Order of two Bloch levels at Γ in a body-centred cubic lattice with space group I4₁32

A particle in the infinite continuum has H = −∇² + V, with

V = −0.2 C₁ + 0.3 C₂
C₁ = sin(x + y) + sin(x − y) + cyclic
C₂ = sin 2x sin 2y sin 2z

Lengths are in units of a/2π and energies of (2πħ/a)²/2m, for a cube of side a. Reciprocal vectors G = (h, j, l) have integer entries with h + j + l even, and |G|² = h² + j² + l².

At Bloch vector k = (0, 0, 0), sector A is even under (x, y, z) → (−y + π/2, x + 3π/2, z + π/2), and odd under (−x + π, y, −z). Sector B is even under (−x, −y + π, z), and odd under (−z + π/2, y + 3π/2, x + π/2). Bound their lowest levels, E_A and E_B, and Δ = E_B − E_A. “+ cyclic” adds the two images, under x → y → z → x, of all the terms before it in its sum.

Bounds are rounded outwards (lower ones down, upper ones up), and each term in a sum's upper bound is rounded up. Percentages, and bounds on Δ for this V, come from the printed numbers.

Term by term V ≥ −(0.2×6 + 0.3×1) = −1.5, and subdividing the cell proves V ≥ v = −0.619.

Sector A has symmetrized waves of kinetic energy 2, 6, 6, …, of which seven are needed.

function | kinetic energy t | mean square
f₁ = cos x cos z − sin y sin z | 2 | 1/2
f₂ = sin 2x cos y cos z − sin x sin 2y sin z | 6 | 1/4
f₃ = cos x sin y cos 2z | 6 | 1/8
f₄ = cos 2x sin 2z + cos 2y sin 2z | 8 | 1/2
f₅ = sin 3x sin 2y sin z + sin 2x cos 3y cos z | 14 | 1/4
f₆ = sin 2x cos y cos 3z + sin x sin 2y sin 3z | 14 | 1/4
f₇ = sin 3x sin 2y sin 3z − sin 2x cos 3y cos 3z | 22 | 1/4

C₁f₁ = f₂ + 2 f₃ + (1/2) f₄
C₂f₁ = −(1/4) f₂ + (1/4) f₅ + (1/4) f₆ + (1/4) f₇
Vf₁ = −0.275 f₂ − 0.4 f₃ − 0.1 f₄ + 0.075 f₅ + 0.075 f₆ + 0.075 f₇

So f₁ has energy θ = 2, and squared couplings (after normalization) w₂ = 0.275²/2 = 0.0378125, w₃ = 0.4²/4 = 0.04, w₄ = 0.1² = 0.01, w₅ = 0.075²/2 = 0.0028125, w₆ = 0.075²/2 = 0.0028125 and w₇ = 0.075²/2 = 0.0028125. Orthogonal to f₁, H ≥ t + v ≥ 6 − 0.619 = 5.381. By the Schur complement, any E below 5.381 with Σ w/(t + v − E) ≤ θ − E is a lower bound. At E = 1.974 the sum is 0.0778125/3.407 + 0.01/5.407 + 0.005625/11.407 + 0.0028125/19.407 ≤ 0.0229 + 0.0019 + 0.0005 + 0.0002 = 0.0255, and θ − E = 0.026, so E_A ≥ 1.974. Temple's inequality, with variance Σw = 0.09625 and the second level at least 5.381, gives 2 − 0.09625/3.381 ≥ 1.971. V averages 0 in f₃, so f₁ + u f₃ has energy (2 − 0.2 u + 1.5 u²)/(1 + 0.25 u²), and u = 0.1 gives E_A ≤ 1.991.

Sector B starts at t = 2, 4, 4, …, of which eight are needed.

function | t | mean square
g₁ = sin x cos y − sin y cos z | 2 | 1/2
g₂ = cos 2x + cos 2z | 4 | 1
g₃ = cos 2y | 4 | 1/2
g₄ = sin 2x cos y sin z − cos x sin y sin 2z | 6 | 1/4
g₅ = cos 2x cos 2y − cos 2y cos 2z | 8 | 1/2
g₆ = cos 3x sin y sin 2z + sin 2x cos y sin 3z | 14 | 1/4
g₇ = sin 2x cos 3y sin z + cos x sin 3y sin 2z | 14 | 1/4
g₈ = cos 3x sin 3y sin 2z − sin 2x cos 3y sin 3z | 22 | 1/4

C₁g₁ = −(1/2) g₂ + g₃ + g₄ − (1/2) g₅
C₂g₁ = −(1/4) g₄ − (1/4) g₆ + (1/4) g₇ − (1/4) g₈
Vg₁ = 0.1 g₂ − 0.2 g₃ − 0.275 g₄ + 0.1 g₅ − 0.075 g₆ + 0.075 g₇ − 0.075 g₈

Here θ = 2, and w₂ = 0.1²×2 = 0.02, w₃ = 0.2² = 0.04, w₄ = 0.275²/2 = 0.0378125, w₅ = 0.1² = 0.01, w₆ = 0.075²/2 = 0.0028125, w₇ = 0.075²/2 = 0.0028125 and w₈ = 0.075²/2 = 0.0028125. E must stay below 4 − 0.619 = 3.381. At E = 1.944 the sum is 0.06/1.437 + 0.0378125/3.437 + 0.01/5.437 + 0.005625/11.437 + 0.0028125/19.437 ≤ 0.0418 + 0.0111 + 0.0019 + 0.0005 + 0.0002 = 0.0555, and θ − E = 0.056, so E_B ≥ 1.944. Temple's inequality, with variance Σw = 0.11625, gives 2 − 0.11625/1.381 ≥ 1.915. V averages 0 in g₃, so g₁ + u g₃ has energy (2 − 0.4 u + 4 u²)/(1 + u²), and u = 0.099 gives E_B ≤ 1.981.

So far −0.047 ≤ Δ ≤ 0.007, which leaves the order open. Now let P project on a sector's n functions of least kinetic energy, listed above or not. Ritz's upper bound ignores the rest. Schur's lower bound keeps the couplings to them, but lowers V to −0.619 among them. Aronszajn's lowers W = V + 0.619 ≥ 0 to WP(PWP)⁻¹PW, and also bounds the second level, which Temple's inequality needs.

sector | n | Ritz (upper) | Schur | Aronszajn | Temple | (upper − best lower)/splitting | time
A | 1 | 2.000 | 1.974 | 1.975 | 1.971 | 127% | 3 ms
A | 4 | 1.9807 | 1.9781 | 1.9781 | 1.9757 | 13% | 3 ms
A | 9 | 1.97897 | 1.97831 | 1.97831 | 1.97672 | 3.4% | 4 ms
A | 20 | 1.97849 | 1.97833 | 1.97833 | 1.97775 | 0.82% | 5 ms
A | 44 | 1.97834324 | 1.97834288 | 1.97834288 | 1.97834037 | 0.0018% | 11 ms
B | 1 | 2.000 | 1.944 | 1.949 | 1.915 | 260% | 4 ms
B | 3 | 1.971 | 1.956 | 1.957 | 1.942 | 71% | 5 ms
B | 7 | 1.95939 | 1.95867 | 1.95867 | 1.95492 | 3.7% | 4 ms
B | 17 | 1.95886 | 1.95870 | 1.95870 | 1.95741 | 0.82% | 5 ms
B | 40 | 1.95871239 | 1.95871219 | 1.95871219 | 1.95870939 | 0.0010% | 9 ms

Hence −0.01963105 ≤ Δ ≤ −0.01963049, and B is lower. Among all the levels at this k (uncertified), E_A is shared by bands 7 to 9 and E_B is shared by bands 5 and 6.

First-order perturbation theory gives Δ = 0, missing the splitting. Second order gives 2 − 0.0778125/4 − 0.01/6 − 0.005625/12 − 0.0028125/20 ≈ 1.978271 for A, which is provably too low, by about 0.37% of |Δ|. For B it gives 2 − 0.06/2 − 0.0378125/4 − 0.01/6 − 0.005625/12 − 0.0028125/20 ≈ 1.958271, which is provably too low, by about 2.2% of |Δ|.

By Hellmann–Feynman, ⟨C⟩ is a level's slope in that term's amplitude. Every term has mean 0 in f₁ and g₁. The means in the converged states are uncertified, and the last column is proved.

term | mean in state A | in state B | Δ without the term
C₁ | 0.18 | 0.38 | [−0.000001, 0.000001]
C₂ | −0.02 | −0.02 | [−0.0198, −0.0197]